Weighted cluster bounds for the Hubbard model of poly(2,5-thiazolylene oxide)

An infinite chain of C3HNOS units is modelled by one π orbital on each of the sites A, C, D (carbon); B (imine nitrogen); E (sulfur); F (two-coordinate oxygen). Each cell's bonds, with the far end's cell offset in brackets, are of seven types:
  α: A–B, with t = 2.6
  β: C–D, with t = 2.6
  γ: B–C, with t = 2.2
  δ: D–F, with t = 1.8
  ζ: F–A(1), with t = 1.8
  θ: A–E, with t = 1.7
  ι: D–E, with t = 1.7
Coordination numbers are 3 for A and D, and 2 for B, C, E and F.

  H = −Σ_bonds t T_ij + Σ_sites [(U/2) q_i² + ε q_i],

with T_ij = Σ_σ (c†_iσ c_jσ + h.c.) and q_i = n_i − Z_i. Here U = 5; ε = 0, Z = 1 on A, C and D; ε = −1.2, Z = 1 on B; ε = 0, Z = 2 on E; ε = −2, Z = 2 on F. Energies are in eV. There are n = 3/2 electrons per site, or 9 per cell (the neutral chain has 8 per cell, so it is doped), and e is the ground-state energy per site. How well do clusters of 2 to 7 sites, and stars, bound e from below?

Bounds are rounded outwards (lower ones down, upper ones up), and levels are rounded down unless marked “about”. Unless stated otherwise, gaps and percentages come from the printed numbers.

Single bonds. Sharing each site's terms equally among its bonds writes H − μ Σ q_i, with μ = 4.6, as a sum of two-site operators h.
  α, 1 per cell (1 = A, 2 = B): h = −2.6 T_12 + (5/6) q_1² + 1.25 q_2² − (23/15) q_1 − 2.9 q_2. Its lowest level, with two electrons, is −4.3797.
  β, 1 per cell (1 = C, 2 = D): h = −2.6 T_12 + 1.25 q_1² + (5/6) q_2² − 2.3 q_1 − (23/15) q_2. Its lowest level, with two electrons, is −4.2989.
  γ, 1 per cell (1 = B, 2 = C): h = −2.2 T_12 + 1.25(q_1² + q_2²) − 2.9 q_1 − 2.3 q_2. Its lowest level, with three electrons, is −1.35 − 0.1√493 ≥ −3.5704.
  δ, 1 per cell (1 = D, 2 = F): h = −1.8 T_12 + (5/6) q_1² + 1.25 q_2² − (23/15) q_1 − 3.3 q_2. Its lowest level, with three electrons, is −0.7105.
  ζ, 1 per cell (1 = F, 2 = A): h = −1.8 T_12 + 1.25 q_1² + (5/6) q_2² − 3.3 q_1 − (23/15) q_2. Its lowest level, with three electrons, is −0.7105.
  θ, 1 per cell (1 = A, 2 = E): h = −1.7 T_12 + (5/6) q_1² + 1.25 q_2² − (23/15) q_1 − 2.3 q_2. Its lowest level, with three electrons, is −0.7933.
  ι, 1 per cell (1 = D, 2 = E): the same h as θ.
A cell has ⟨Σ q_i⟩ = 1, so e ≥ [−4.3797 − 4.2989 − 3.5704 − 0.7105 − 0.7105 − 0.7933 − 0.7933 + 4.6]/6 = −1.7761.

Stars. Give each site its own terms, with μ = 2, and half of each of its bonds. Its neighbours then enter through a single orbital 2, with hopping ½√(Σt²).
  A: Σt² = 2.6² + 1.8² + 1.7², so h = −√3.2225 T_12 + 2.5 q_1² − 2 q_1, with lowest level −2.8211 at N = 2.
  B: Σt² = 2.6² + 2.2², so h = −√2.9 T_12 + 2.5 q_1² − 3.2 q_1, with lowest level −3.0884 at N = 2.
  C: Σt² = 2.6² + 2.2², so h = −√2.9 T_12 + 2.5 q_1² − 2 q_1, with lowest level −2.6515 at N = 2.
  D: Σt² = 2.6² + 1.8² + 1.7², so h = −√3.2225 T_12 + 2.5 q_1² − 2 q_1, with lowest level −2.8211 at N = 2.
  E: Σt² = 2 × 1.7², so h = −√1.445 T_12 + 2.5 q_1² − 2 q_1, with lowest level −0.5907 at N = 2.
  F: Σt² = 2 × 1.8², so h = −√1.62 T_12 + 2.5 q_1² − 4 q_1, with lowest level −0.4764 at N = 2.
So e ≥ [−2.8211 − 3.0884 − 2.6515 − 2.8211 − 0.5907 − 0.4764 + 2]/6 ≥ −1.7416.

Upper bounds come from trial states. Uncorrelated sites, filled at random so as to minimize just the on-site terms, have energy 13/60. A Hartree–Fock state in a doubled cell (local spins up to 0.27, hardly any net spin) gives e ≤ −1.0587. Matrix-product states of bond dimension 16, 40 and 100 give e ≤ −1.1269, −1.1285 and −1.1287. A gap is the distance from a lower bound to −1.1287, relative to the energy 13/60 + 1.1287 ≈ 1.3454 gained over the uncorrelated sites.

Anderson's clusters. Averaging a ground state over the lattice's symmetries keeps its energy and gives equivalent terms equal means. So if a cluster operator h has the same total coefficient, for each type of term, as one cell of H − μ Σ q_i, then 6e − μ = ⟨h⟩, which is at least the lowest level λ of h over all sectors of particle number and Sᶻ. Each bound has its own best μ, and a cluster's means refer to a mixture of the lowest states of h with the right density. Several clusters (I, II, …) may share h, and then their λ add. In equal sharing, each of them counts once for every symmetric copy that it has per cell. The table gives the lower bound on e when each total is shared equally, and when the shares are optimized. Sites are named by position, so B1 is site B of cell 1.
row | sites | shape | bonds | largest sector | equal weights | optimized | gap | seconds
(a) | A0 B0 C0; C0 D0 F0; F0 A1 E1; C0 D0 E0 | path; path; path; path | 1α 1γ; 1β 1δ; 1ζ 1θ; 1β 1ι | 9 | −1.5227 | −1.4902 | 27% | 0.3
(b) | A0 B0 C0; D0 F0 A1; A0 D0 E0; B0 C0 D0 | path; path; path; path | 1α 1γ; 1δ 1ζ; 1θ 1ι; 1β 1γ | 9 | −1.6908 | −1.4700 | 25% | 0.4
(c) | C0 D0 E0 F0; F0 A1 B1 E1; A0 B0 C0 D0 | star; star; path | 1β 1δ 1ι; 1α 1ζ 1θ; 1α 1β 1γ | 36 | −1.5465 | −1.3354 | 15% | 0.5
(d) | A0 B0 C0 D0 E0; C0 D0 F0 A1 B1; F0 A1 D1 E1 F1 | 5-ring; path; path | 1α 1β 1γ 1θ 1ι; 1α 1β 1δ 1ζ; 1δ 1ζ 1θ 1ι | 100 | −1.3566 | −1.1807 | 3.9% | 2
(e) | A0 B0 C0 D0 E0; C0 D0 E0 F0 A1; F0 A1 B1 C1 E1 | 5-ring; tree; tree | 1α 1β 1γ 1θ 1ι; 1β 1δ 1ζ 1ι; 1α 1γ 1ζ 1θ | 100 | −1.3978 | −1.1892 | 4.5% | 3
(f) | A0 B0 C0 D0 E0 F0; C0 D0 F0 A1 B1 E1 | 5-ring, one dangling site; tree | 1α 1β 1γ 1δ 1θ 1ι; 1α 1β 1δ 1ζ 1θ | 400 | −1.3515 | −1.1781 | 3.7% | 2
(g) | A0 B0 C0 D0 E0 F0; D0 F0 A1 B1 C1 E1 | 5-ring, one dangling site; tree | 1α 1β 1γ 1δ 1θ 1ι; 1α 1γ 1δ 1ζ 1θ | 400 | −1.4197 | −1.1855 | 4.2% | 2
(h) | F0 A1 B1 C1 D1 E1 F1; A0 B0 C0 D0 E0 F0 A1 | 5-ring, two dangling sites; 5-ring, two dangling sites | 1α 1β 1γ 1δ 1ζ 1θ 1ι; 1α 1β 1γ 1δ 1ζ 1θ 1ι | 1225 | −1.2049 | −1.1569 | 2.1% | 6
With equal weights (c) and (g) each lose to some smaller cluster. Optimized, (d) with 5 sites beats every equal-weight row.

Number the sites as listed, from 1. Row (b) has bonds α 12, γ 23 in I, δ 12, ζ 23 in II, θ 13, ι 23 in III and β 23, γ 12 in IV. In its certificate, at μ = 4.22, h is the sum over rows of the coefficient times the average of the operators.
operators | equal share | mean at equal shares (uncertified) | optimized coefficient, rounded
T_ij on γ bonds, total −2.2:
  I: T_23 | 1/2 | 0.88 | −0.7
  IV: T_12 | 1/2 | 0.73 | −1.5
q_i² on A, total 2.5:
  I: q_1² | 1/3 | 0.42 | 1.83
  II: q_3² | 1/3 | 0.43 | 0.31
  III: q_1² | 1/3 | 0.24 | 0.36
q_i² on B, total 2.5:
  I: q_2² | 1/2 | 0.45 | 2.35
  IV: q_1² | 1/2 | 0.86 | 0.15
q_i² on C, total 2.5:
  I: q_3² | 1/2 | 0.77 | −0.39
  IV: q_2² | 1/2 | 0.42 | 2.89
q_i² on D, total 2.5:
  II: q_1² | 1/3 | 0.43 | 0.31
  III: q_2² | 1/3 | 0.24 | 0.36
  IV: q_3² | 1/3 | 0.42 | 1.83
q_i on B, total −5.42:
  I: q_2 | 1/2 | 0.19 | −4.48
  IV: q_1 | 1/2 | 0.85 | −0.94
q_i on A, total −4.22:
  I: q_1 | 1/3 | 0.06 | −2.5
  II: q_3 | 1/3 | 0.40 | −0.8
  III: q_1 | 1/3 | 0.11 | −0.92
q_i on C, total −4.22:
  I: q_3 | 1/2 | 0.76 | −0.02
  IV: q_2 | 1/2 | 0.09 | −4.2
q_i on D, total −4.22:
  II: q_1 | 1/3 | 0.40 | −0.8
  III: q_2 | 1/3 | 0.11 | −0.92
  IV: q_3 | 1/3 | 0.06 | −2.5
The terms that leave no choice add −2.6 T_12 on I; −1.8 T_12 − 1.8 T_23 + 2.5 q_2² − 6.22 q_2 on II; −1.7 T_13 − 1.7 T_23 + 2.5 q_3² − 4.22 q_3 on III; −2.6 T_23 on IV.
With 0, 1, 2, … electrons the lowest levels are about 10.79, 2.29, −4.13, −4.78, −4.864, −4.61, −3.21 on I; 24.66, 10.45, 0.70, −0.38, −1.214, −1.214, −0.98 on II; 21.00, 8.75, 0.80, −0.44, −1.384, −1.387, −1.12 on III; 12.51, 3.64, −2.82, −4.45, −5.577, −4.78, −2.77 on IV. The proved minima give e ≥ [−4.8639 − 1.2139 − 1.3873 − 5.5771 + 4.22]/6 ≥ −1.4704. A separate certificate, not shown, has less rounded coefficients, and its own minima over all particle numbers give −1.4700. Equal weights let ⟨q_3⟩ in I exceed ⟨q_2⟩ in IV by 0.67, and the optimum brings both to about 0.28.

Reweighting (b) gains 0.2208, or 39% of its gap at equal weights. By the unrounded bounds of separate runs, reweighting only q_i gives 81% of that gain, only q_i² gives 49% and only T_ij gives 1%. Reweighting all but q_i gives 49%, all but q_i² gives 81% and all but T_ij gives over 99%.

The gap 0.3413 of (b) splits among the terms of H by the difference of their uncertified means:
term | coefficient per site | mean in the bound | in the best trial state | part of the gap
T_ij on α bonds | −13/30 | 1.227 | 1.059 | 0.073
T_ij on β bonds | −13/30 | 1.369 | 1.349 | 0.009
T_ij on γ bonds | −11/30 | 1.233 | 1.023 | 0.077
T_ij on δ bonds | −0.3 | 0.564 | 0.353 | 0.063
T_ij on ζ bonds | −0.3 | 0.564 | 0.334 | 0.069
T_ij on θ bonds | −17/60 | 0.675 | 0.362 | 0.089
T_ij on ι bonds | −17/60 | 0.675 | 0.384 | 0.082
q_i² on A | 5/12 | 0.424 | 0.364 | −0.025
q_i² on B | 5/12 | 0.5319 | 0.5324 | 0.0002
q_i² on C | 5/12 | 0.441 | 0.413 | −0.012
q_i² on D | 5/12 | 0.424 | 0.379 | −0.019
q_i² on E | 5/12 | 0.170 | 0.095 | −0.031
q_i² on F | 5/12 | 0.117 | 0.069 | −0.020
q_i on B | −0.2 | 0.439 | 0.435 | 0.001
q_i on F | −1/3 | −0.113 | −0.068 | −0.015

Result: −1.1569 ≤ e ≤ −1.1287 eV, a gap of 2.1%. The lower bound comes from row (h), by a separate certificate that is not shown. The best mean-field energy found, −1.0587, is too high by 0.0700 to 0.0982.